Rydberg blockade on a 23-site patch of the honeycomb lattice, at detuning Δ = −1

23 atoms sit on a triangular grid of spacing 1 (dots are empty):
   .   .   1   .   .
 .   .   .   2   3
   .   4   5   .   6
 7   8   .   9  10
   .  11  12   .  13
14  15   .  16  17
   .  18  19   .  20
 .   .   .  21  22
   .   .  23   .   .
A radius of 1.9 blockades 71 pairs. No such pair may be doubly excited. In units of half the Rabi frequency, H = −Σ σˣᵢ − Δk on the allowed configurations, where k counts excited atoms and Δ = −1. Bound the lowest energy E₀.

Bounds, including those on Hψ/ψ, ⟨k⟩ and the cliques' levels, are rounded outwards (lower ones down, upper ones up). Widths come from the printed bounds.

Keeping the blockade only inside the cliques {1}, {2,3,6}, {4,7,8,11}, {5,9,10,12}, {13,16,17,20}, {14,15,18}, {19,21,22,23} enlarges the space, which can only lower the energy. Each clique is then a superatom whose drive grows as √size, with lowest level −(−1 + √(1 + 4×4))/2 > −1.562, −(−1 + √(1 + 4×3))/2 > −1.303 and −(−1 + √(1 + 4×1))/2 > −0.619, so E₀ ≥ −4×1.562 − 2×1.303 − 0.619 = −9.473.

Off-diagonal elements are ≤ 0, so E₀ ≥ min Hψ/ψ for any ψ > 0 (Barta). The N(k) configurations with k excitations leave at most F(k) atoms free to be excited. Take ψ = 0.42ᵏ. Then Hψ/ψ (last column) is lowest for an excited set that leaves the most free:
k | N | such a set | its free atoms | F | −k/0.42 + k − 0.42F ≥
0 | 1 | {} | {1…23} | 23 | −9.66
1 | 23 | {1} | {4,6…23} | 19 | −9.37
2 | 182 | {1,6} | {4,7,8,11,12,14…23} | 15 | −9.07
3 | 619 | {1,4,6} | {12,14…23} | 11 | −8.77
4 | 925 | {1,4,6,14} | {12,16,17,19…23} | 8 | −8.89
5 | 570 | {1,4,6,12,14} | {20,21,22,23} | 4 | −8.59
6 | 123 | {1,4,6,12,20,23} | {14,18} | 2 | −9.13
7 | 3 | {1,4,6,12,14,20,23} | {} | 0 | −9.67
So this ψ gives E₀ ≥ −9.67. From above, ψ = 0.35ᵏ weights the rows by N×0.1225ᵏ, mostly k = 0 (12.6%), k = 1 (35.6%), k = 2 (34.5%), k = 3 (14.4%) and k = 4 (2.6%). The unrounded weights give ⟨k⟩ ≥ 1.5937, so E₀ ≤ −(−1 + 2/0.35)⟨k⟩ ≤ −7.51.

Now let ψ be any function of k. Barta gives E₀ ≥ −9.04 if every ratio r(k) = ψ(k+1)/ψ(k) has F(k)r(k) ≤ 9.04 + k − k/r(k−1). Rounding each down:
  r(0) = 9.04/23 → 0.393
  r(1) = (9.04 + 1 − 1/0.393)/19 → 0.3944
  r(2) = (9.04 + 2 − 2/0.3944)/15 → 0.3979
  r(3) = (9.04 + 3 − 3/0.3979)/11 → 0.4091
  r(4) = (9.04 + 4 − 4/0.4091)/8 → 0.4078
  r(5) = (9.04 + 5 − 5/0.4078)/4 → 0.4447
  r(6) = (9.04 + 6 − 6/0.4447)/2 → 0.7738
and finally 9.04 + 7 − 7/0.7738 ≈ 7.0 ≥ 0. This is a tridiagonal eigenproblem with squared off-diagonals (k+1)F(k) = 23, 38, 45, 44, 40, 24, 14. Rayleigh's upper bound replaces F(k) by its mean (k+1)N(k+1)/N(k), giving 23, 2²×182/23 ≈ 31.7, 3²×619/182 ≈ 30.6, 4²×925/619 ≈ 23.9, 5²×570/925 ≈ 15.4, 6²×123/570 ≈ 7.77, 7²×3/123 ≈ 1.20.

Or each excited atom brings its own factor:
atoms | neighbours | factor | true occupation ≈
1, 23 | 1: {2,3,5} | 0.4 | 0.14
7, 14 | 7: {4,8,11,14} | 0.43 | 0.10
3, 22 | 3: {1,2,5,6,10} | 0.4 | 0.07
6, 20 | 6: {2,3,9,10,13} | 0.47 | 0.09
2, 21 | 2: {1,3,4,5,6,9} | 0.4 | 0.06
4, 18 | 4: {2,5,7,8,9,11} | 0.43 | 0.08
8, 15 | 8: {4,5,7,11,12,15} | 0.4 | 0.07
13 | 13: {6,9,10,16,17,20} | 0.31 | 0.07
10, 17 | 10: {3,5,6,9,12,13,17} | 0.38 | 0.06
5, 19 | 5: {1,2,3,4,8,9,10,12} | 0.33 | 0.04
9, 16 | 9: {2,4,5,6,10,11,12,13,16} | 0.38 | 0.04
11 | 11: {4,7,8,9,12,14,15,16,18} | 0.26 | 0.03
12 | 12: {5,8,9,10,11,15,16,17,19} | 0.45 | 0.05
Of the 2446 configurations, none is worse than the first of these three:
  {5,6,11,19,20} excited, none free: 5 − 2/0.33 − 2/0.47 − 1/0.26 ≥ −9.163
  {2,10,11,19,20} excited, none free: 5 − 1/0.4 − 1/0.38 − 1/0.26 − 1/0.33 − 1/0.47 ≥ −9.136
  {1,10,11,19,20} excited, none free: 5 − 1/0.4 − 1/0.38 − 1/0.26 − 1/0.33 − 1/0.47 ≥ −9.136
So E₀ ≥ −9.163, against −9.67 with one factor.

Barta's and Rayleigh's bounds, each optimized separately, with parameters counted after symmetry and widths relative to the 7.6274 that driving provably gains:
  ψ(k), from the two tridiagonal eigenvalues (7 parameters): [−9.0367, −7.5253], 20%
  a factor per excited atom (13 parameters): [−9.0784, −7.6083], 19%
  × a function of k (19 parameters, 0.1 s): [−8.3168, −7.6140], 9.2%
  × a factor per free atom (31 parameters, 0.2 s): [−7.7182, −7.6270], 1.2%
  × pair factors at distance 2 in the blockade graph (78 parameters, 2 s): [−7.6689, −7.6272], 0.55%
  eigenvector (all 2446 configurations): [−7.6275, −7.6274]

Eigenvectors also give E₀ ≥ −7.2237 at Δ = −1.25 and −8.0676 at −0.75. By concavity in Δ, the ground state's ⟨k⟩ lies between 4(7.6274 − 7.2237) = 1.6148 and 4(8.0676 − 7.6274) = 1.7608.